Casimir bounds for a Heisenberg magnet on a graph of twelve sites and 18 bonds

Site i has spin sᵢ and spin vector Sᵢ (ħ = 1). Enclose the lowest eigenvalue E₀ of
  (a) H = S₁·S₂ + S₂·S₃ + S₂·S₄ + S₂·S₅ + S₂·S₆ + S₃·S₇ + S₃·S₈ + S₄·S₉ + S₄·S₁₀ + S₅·S₆ + S₅·S₁₀ + S₆·S₈ + S₇·S₈ + S₇·S₁₀ + S₈·S₉ + S₈·S₁₁ + S₉·S₁₀ + S₁₀·S₁₂, with spin 1/2 on sites 1, 2, 8, 10, 11 and 12; 3/2 on sites 3, 4, 5, 6, 7 and 9
  (b) H = 4S₁·S₂ + S₂·S₃ + S₂·S₄ + 4S₂·S₅ + 4S₂·S₆ + 2S₃·S₇ + 4S₃·S₈ + 2S₄·S₉ + 4S₄·S₁₀ + 2S₅·S₆ + S₅·S₁₀ + S₆·S₈ + 4S₇·S₈ + S₇·S₁₀ + S₈·S₉ + 4S₈·S₁₁ + 4S₉·S₁₀ + 4S₁₀·S₁₂, with all spins 1/2

Bounds are rounded outwards (lower ones down, upper ones up). Percentages come from the rounded numbers as printed.

(a) Giving each term its own lowest eigenvalue, E₀ ≥ −57/2. Larger blocks can do better, and the addition of angular momenta solves some of them.

If the spins of two groups of sites add up to p ≥ q, the scalar product of their spin vectors is at least −q(p + 1). Allowing stars (a site with some of its neighbours), write H as the sum of the left sides in
  S₃·S₇ ≥ −(3/2)·(5/2) = −15/4
  S₄·S₉ ≥ −15/4
  S₅·S₆ ≥ −15/4
  S₂·(S₁ + S₃ + S₄ + S₅ + S₆) ≥ −(1/2)·(15/2) = −15/4
  S₈·(S₃ + S₆ + S₇ + S₉ + S₁₁) ≥ −15/4
  S₁₀·(S₄ + S₅ + S₇ + S₉ + S₁₂) ≥ −15/4
So E₀ ≥ −45/2 = −22.5.

Over all pairs of a group with total spin S, Σ Sᵢ·Sⱼ = [S(S+1) − Σ sᵢ(sᵢ+1)]/2. Allowing fully connected groups, write H as the sum of the left sides in
  S₂·(S₁ + S₃ + S₄) ≥ −(1/2)·(9/2) = −9/4
  S₈·(S₆ + S₉ + S₁₁) ≥ −9/4
  S₁₀·(S₅ + S₇ + S₁₂) ≥ −9/4
  S₂·S₅ + S₂·S₆ + S₅·S₆ ≥ (3/4 − 3/4 − 2·(15/4))/2 = −15/4
  S₃·S₇ + S₃·S₈ + S₇·S₈ ≥ (3/4 − 2·(15/4) − 3/4)/2 = −15/4
  S₄·S₉ + S₄·S₁₀ + S₉·S₁₀ ≥ −15/4
So E₀ ≥ −18. Allowing bipartite blocks (two groups with every bond between them) gains nothing.

For an upper bound, take the state with
  S₁ + S₃ (spin 2) and S₂ + S₇ (spin 2) coupled to spin 0, with scalar product −6
  S₄ + S₈ (spin 2) and S₉ + S₁₁ (spin 2) coupled to spin 0, with scalar product −6
  S₆ + S₁₀ (spin 2) and S₅ + S₁₂ (spin 2) coupled to spin 0, with scalar product −6
In a group of sites at its largest spin p, Sᵢ acts as sᵢ/p times the group's spin, and an inner bond gives sᵢsⱼ. A bond between separate factors of the state gives ⟨Sᵢᶻ⟩⟨Sⱼᶻ⟩. This gives ⟨H⟩ = −3/8 − 9/8 − 27/8 − 27/8 − 27/8 − 9/8 − 9/8 − 3/8 − 3/8 = −117/8 = −14.625.

Hence −18 ≤ E₀ ≤ −14.625, a gap of 23% of the trial energy's depth below the spectrum's mean (at 0).

(b) Term by term, E₀ ≥ −36.

Allowing stars, write H as the sum of the left sides in
  2S₃·S₇ ≥ −2·(1/2)·(3/2) = −3/2
  2S₄·S₉ ≥ −3/2
  2S₅·S₆ ≥ −3/2
  3S₂·(S₁ + S₅ + S₆) ≥ −3·(1/2)·(5/2) = −15/4
  S₂·(S₁ + S₃ + S₄ + S₅ + S₆) ≥ −(1/2)·(7/2) = −7/4
  3S₈·(S₃ + S₇ + S₁₁) ≥ −15/4
  S₈·(S₃ + S₆ + S₇ + S₉ + S₁₁) ≥ −7/4
  3S₁₀·(S₄ + S₉ + S₁₂) ≥ −15/4
  S₁₀·(S₄ + S₅ + S₇ + S₉ + S₁₂) ≥ −7/4
The shared terms add up: 3 + 1 = 4 for S₁·S₂, S₂·S₅, S₂·S₆, S₃·S₈, S₇·S₈, S₈·S₁₁, S₄·S₁₀, S₉·S₁₀, S₁₀·S₁₂. So E₀ ≥ −21.

Allowing fully connected groups, write H as the sum of the left sides in
  2S₁·S₂ ≥ −3/2
  2S₈·S₁₁ ≥ −3/2
  2S₁₀·S₁₂ ≥ −3/2
  S₂·(S₁ + S₅ + S₆) ≥ −(1/2)·(5/2) = −5/4
  S₂·(S₁ + S₃ + S₄ + S₅ + S₆) ≥ −7/4
  S₈·(S₃ + S₇ + S₁₁) ≥ −5/4
  S₈·(S₃ + S₆ + S₇ + S₉ + S₁₁) ≥ −7/4
  S₁₀·(S₄ + S₉ + S₁₂) ≥ −5/4
  S₁₀·(S₄ + S₅ + S₇ + S₉ + S₁₂) ≥ −7/4
  2[S₂·S₅ + S₂·S₆ + S₅·S₆] ≥ 2(3/4 − 3·(3/4))/2 = −3/2
  2[S₃·S₇ + S₃·S₈ + S₇·S₈] ≥ −3/2
  2[S₄·S₉ + S₄·S₁₀ + S₉·S₁₀] ≥ −3/2
Here 2 + 1 + 1 = 4 for S₁·S₂, S₈·S₁₁, S₁₀·S₁₂; 1 + 1 + 2 = 4 for S₂·S₅, S₂·S₆, S₃·S₈, S₇·S₈, S₄·S₁₀, S₉·S₁₀. So E₀ ≥ −18. Allowing bipartite blocks gains nothing.

For an upper bound, take the state with
  S₁ + S₅ + S₆ (spin 3/2) and S₂ coupled to spin 1 down, with scalar product −5/4 and ⟨S₁ᶻ⟩ = ⟨S₅ᶻ⟩ = ⟨S₆ᶻ⟩ = −5/12, ⟨S₂ᶻ⟩ = 1/4
  S₄ + S₉ + S₁₂ (spin 3/2) and S₁₀ coupled to spin 1 down, with scalar product −5/4 and ⟨S₄ᶻ⟩ = ⟨S₉ᶻ⟩ = ⟨S₁₂ᶻ⟩ = −5/12, ⟨S₁₀ᶻ⟩ = 1/4
  the singlets S₃·S₇ = S₈·S₁₁ = −3/4
The moments follow from a rule: if spins p and q are coupled to total spin S with Sᶻ = S, the first has the mean z component [S(S+1) + p(p+1) − q(q+1)]/(2S + 2). This gives ⟨H⟩ = 4·(−5/12) + (1/4)·(−5/12) + 4·(−5/12) + 4·(−5/12) + 2·(−3/4) + 2·(1/4) + 4·(−5/12) + 2·(1/4) + (−5/12)·(1/4) + 4·(−3/4) + 4·(−5/12) + 4·(−5/12) = −329/24 ≤ −13.7083.

Hence −18 ≤ E₀ ≤ −13.7083, a gap of 31% of the trial energy's depth below the spectrum's mean (at 0). Numerically (uncertified) E₀ ≈ −14.3489, so the lower bound has 85% of the slack.